Temple's inequality for a sum of exponentials

A particle in three dimensions has H = −∇² + V with V = −36e^(−r) + 2e^(−3r) (ħ²/2m = 1). E₀ is its lowest energy. Enclose E₀ from the mean and variance of H in simple states, with a proved bound on the next level.

Bounds are rounded outwards (lower ones down, upper ones up), ρ is rounded down, and energy variances are rounded up. Gaps and percentages come from the rounded numbers as printed.

The ground state has no node, so work among s states. On u = rψ, with u(0) = 0, H acts as −u″ + Vu. Put z = 1 − e^(−r) ∈ (0, 1), so that z′ = 1 − z and V = −34 + 30z + 6z² − 2z³.

Let E₁ be the bottom of the rest of the spectrum in this sector. The Hulthén potential V₀ = −11/z has levels eₙ = −(11 + (n + 1)²)²/(2n + 2)² while (n + 1)² < 11, and a continuum from −11. Since
  z(V − V₀ − 23/6) = 11 − 227z/6 + 30z² + 6z³ − 2z⁴ = (z − 1/2)²[z(4 − 2z) + 359/30] + (338/15)(z − 31/52)² ≥ 0
min–max gives E₁ ≥ −225/16 + 23/6 = −491/48.

If E₁ ≥ ρ, then (H − E₀)(H − ρ) ≥ 0, so a state of mean energy η < ρ and variance σ² gives Temple's bounds η − σ²/(ρ − η) ≤ E₀ ≤ η. Take ρ = −31/3.

For u = φ = z e^(−3r/2), (H + 161/4)u = (4/z + 30z + 6z² − 2z³)φ. Averaging over the normalized φ², ⟨zⁿ⁺¹⟩/⟨zⁿ⟩ = (n + 3)/(n + 6), so ⟨1/z²⟩ = 10, ⟨1/z⟩ = 5/2, ⟨z⟩ = 1/2, ⟨z²⟩ = 2/7, ⟨z³⟩ = 5/28, ⟨z⁴⟩ = 5/42, ⟨z⁵⟩ = 1/12 and ⟨z⁶⟩ = 2/33. Then
  (u, (H + 161/4)u) = ⟨4/z + 30z + 6z² − 2z³⟩ = 10 + 15 + 12/7 − 5/14 = 369/14
  ‖(H + 161/4)u‖² = ⟨16/z² + 240 + 48z + 884z² + 360z³ − 84z⁴ − 24z⁵ + 4z⁶⟩ = 160 + 240 + 24 + 1768/7 + 450/7 − 10 − 2 + 8/33 = 168422/231
so η = −161/4 + 369/14 = −389/28 and σ² = 168422/231 − (369/14)² < 34.5. Thus E₀ ≥ −389/28 − 34.5/(−31/3 + 389/28) = −8585/364 > −23.59.

For u = (1 + 4z)φ with φ = z e^(−5r/2), (H + 15)u = (−2/z + 131/4 − 127z + 126z² + 22z³ − 8z⁴)φ. Averaging over the normalized φ², ⟨zⁿ⁺¹⟩/⟨zⁿ⟩ = (n + 3)/(n + 8), so ⟨1/z²⟩ = 21, ⟨1/z⟩ = 7/2, ⟨z⟩ = 3/8, ⟨z²⟩ = 1/6, ⟨z³⟩ = 1/12, ⟨z⁴⟩ = 1/22, ⟨z⁵⟩ = 7/264, ⟨z⁶⟩ = 7/429, ⟨z⁷⟩ = 3/286 and ⟨z⁸⟩ = 1/143. Then
  ‖u‖² = ⟨1 + 8z + 16z²⟩ = 1 + 3 + 8/3 = 20/3
  (u, (H + 15)u) = ⟨−2/z + 99/4 + 4z − 382z² + 526z³ + 80z⁴ − 32z⁵⟩ = −7 + 99/4 + 3/2 − 191/3 + 263/6 + 40/11 − 28/33 = 97/44
  ‖(H + 15)u‖² = ⟨4/z² − 131/z + 25289/16 − 17645z/2 + 24294z² − 30531z³ + 9764z⁴ + 7576z⁵ − 1532z⁶ − 352z⁷ + 64z⁸⟩ = 84 − 917/2 + 25289/16 − 52935/16 + 4049 − 10177/4 + 4882/11 + 6629/33 − 10724/429 − 48/13 + 64/143 = 1657/88
so η = −15 + (97/44)/(20/3) = −12909/880 and σ² = (1657/88)/(20/3) − (291/880)² < 2.72. Thus E₀ ≥ −12909/880 − 2.72/(−31/3 + 12909/880) > −15.30.

So −15.30 ≤ E₀ ≤ −14.66, a gap of 4.3% of the binding energy. Numerically (uncertified) E₀ ≈ −14.773. On the same scale the lower bounds −23.59 and −15.30 miss it by 60% and 3.6%, and the upper bounds −13.89 and −14.66 by 6.0% and 0.76%. With the numerical E₁ ≈ −5.448 for ρ, the last state would give about −14.964 (uncertified).